The first gap of a non-separable two-dimensional optical lattice, without searching the zone

An atom in the infinite continuum has H = −(∂x² + 1.5∂y²) + V, of period 2π in each coordinate, with

V = −1.5 C₁ − 1.5 C₂ − 0.6 C₃ + C₄ + 1.5 C₅ − 1.5 C₆
C₁ = cos x
C₂ = cos y
C₃ = cos 2x
C₄ = cos x cos y
C₅ = cos 2y
C₆ = cos 3x cos y

All quantities are dimensionless, and Eₙ(k) is the nth Bloch level. Bound Δ = min E₂(k) − max E₁(k).

Bounds are rounded outwards (lower ones down, upper ones up). Percentages and bounds on Δ come from the printed numbers.

First compare with separable potentials. For factors in [−1, 1], a product falls short of 1 by at most the sum of their shortfalls, and is at most the mean of their squares. Both bounds are exact at the origin:

−1 + cos x + cos y ≤ C₄ ≤ 1/2 + (1/4) cos 2x + (1/4) cos 2y
−1 + cos 3x + cos y ≤ C₆ ≤ 1/2 + (1/4) cos 6x + (1/4) cos 2y
V ≥ V₋ = −1.75 − 0.5 cos x − 0.6 cos 2x − 0.375 cos 6x − 0.5 cos y + 1.125 cos 2y
V ≤ V₊ = 2 − 1.5 cos x − 0.35 cos 2x − 1.5 cos 3x − 3 cos y + 1.75 cos 2y

Their bands are sums of one-dimensional bands, whose edges are periodic or antiperiodic levels. Leaving out the constants:

axis | V₋: band 1 starts above | V₋: band 2 starts above | V₊: band 1 ends below
x | −0.209 | 0.481 | −1.103
y | −0.151 | 0.376 | −1.256

So E₁ ≤ 2 − 1.103 − 1.256 = −0.359 and, exciting along y, E₂ ≥ −1.75 − 0.209 + 0.376 = −1.583. These bounds overlap, so they don't decide whether there is a gap.

Next put walls at x, y = ±π. Every Bloch state is allowed by free (Neumann) walls, and every state within hard (Dirichlet) walls obeys any Bloch condition. So at all k, E₂ is at least the second free level N₂, and E₁ at most the first hard level D₁. The box's states separate by parity. Term by term V ≥ −(1.5×1 + 1.5×1 + 0.6×1 + 1×1 + 1.5×1 + 1.5×1) = −7.6, and subdividing the cell proves V ≥ v = −3.94.

The factor cosⁿ(x/2) vanishes on the walls, and has ⟨−∂x²⟩ = n²/(8n − 4) and ⟨cos hx⟩ = n!²/[(n − h)!(n + h)!]. The product with n = 5 and 1 has kinetic energy 25/36 + 3/8, and ⟨C₁⟩ = 5/6, ⟨C₂⟩ = 1/2, ⟨C₃⟩ = 10/21, ⟨C₄⟩ = 5/12, ⟨C₅⟩ = 0 and ⟨C₆⟩ = 5/56. So D₁ ≤ −0.933.

N₂ is the least of the second all-even free level and the other parities' lowest ones.

In large bases of sines and cosines, Ritz's method and a Schur complement, with V ≥ −3.94 on the omitted functions, give:

walls | first function | its energy | lowest level | second level
free | 1 | 0 | [−1.254, −1.253] | [0.541, 0.542]
free | sin(y/2) | 1.125 | [−0.60734, −0.60733] | –
free | sin(x/2) | 1 | [0.168, 0.169] | –
free | sin(x/2) sin(y/2) | 2.375 | [1.079, 1.080] | –
hard | cos(x/2) cos(y/2) | −0.625 | [−1.10484, −1.10483] | –

So N₂ ≥ −0.60734, from the sin(y/2) level, D₁ ≤ −1.10483, and Δ ≥ 0.49749. Conversely, E₂ ≤ −0.60733 at k = (0, 1/2) and E₁ ≥ −1.10484 at (1/2, 1/2), so Δ ≤ 0.49751. Reflected in the walls, a box's states are Bloch states, and here the walls lose nothing within the precision. Smaller bases, with at least one function for each level, fall short of that upper bound on Δ as follows.

kinetic energy up to | free functions | N₂ ≥ | D₁ ≤ | Δ ≥ | relative shortfall | time
1 | 5 | −3.19 | −0.62 | −2.57 | 617% | 17 ms
2.5 | 10 | −1.65 | −0.62 | −1.03 | 307% | 38 ms
5 | 17 | −0.67 | −0.91 | 0.24 | 52% | 19 ms
10 | 33 | −0.624 | −1.070 | 0.446 | 10% | 23 ms
20 | 60 | −0.6075 | −1.1024 | 0.4949 | 0.52% | 24 ms
40 | 117 | −0.60734 | −1.10481 | 0.49747 | 0.0080% | 32 ms

Moving one pair of walls to 0 and 2π gives N₂ ≥ −1.242 and D₁ ≤ 0.24 for x; N₂ ≥ −1.119 and D₁ ≤ −0.6 for y. Each of these fails to separate the bands.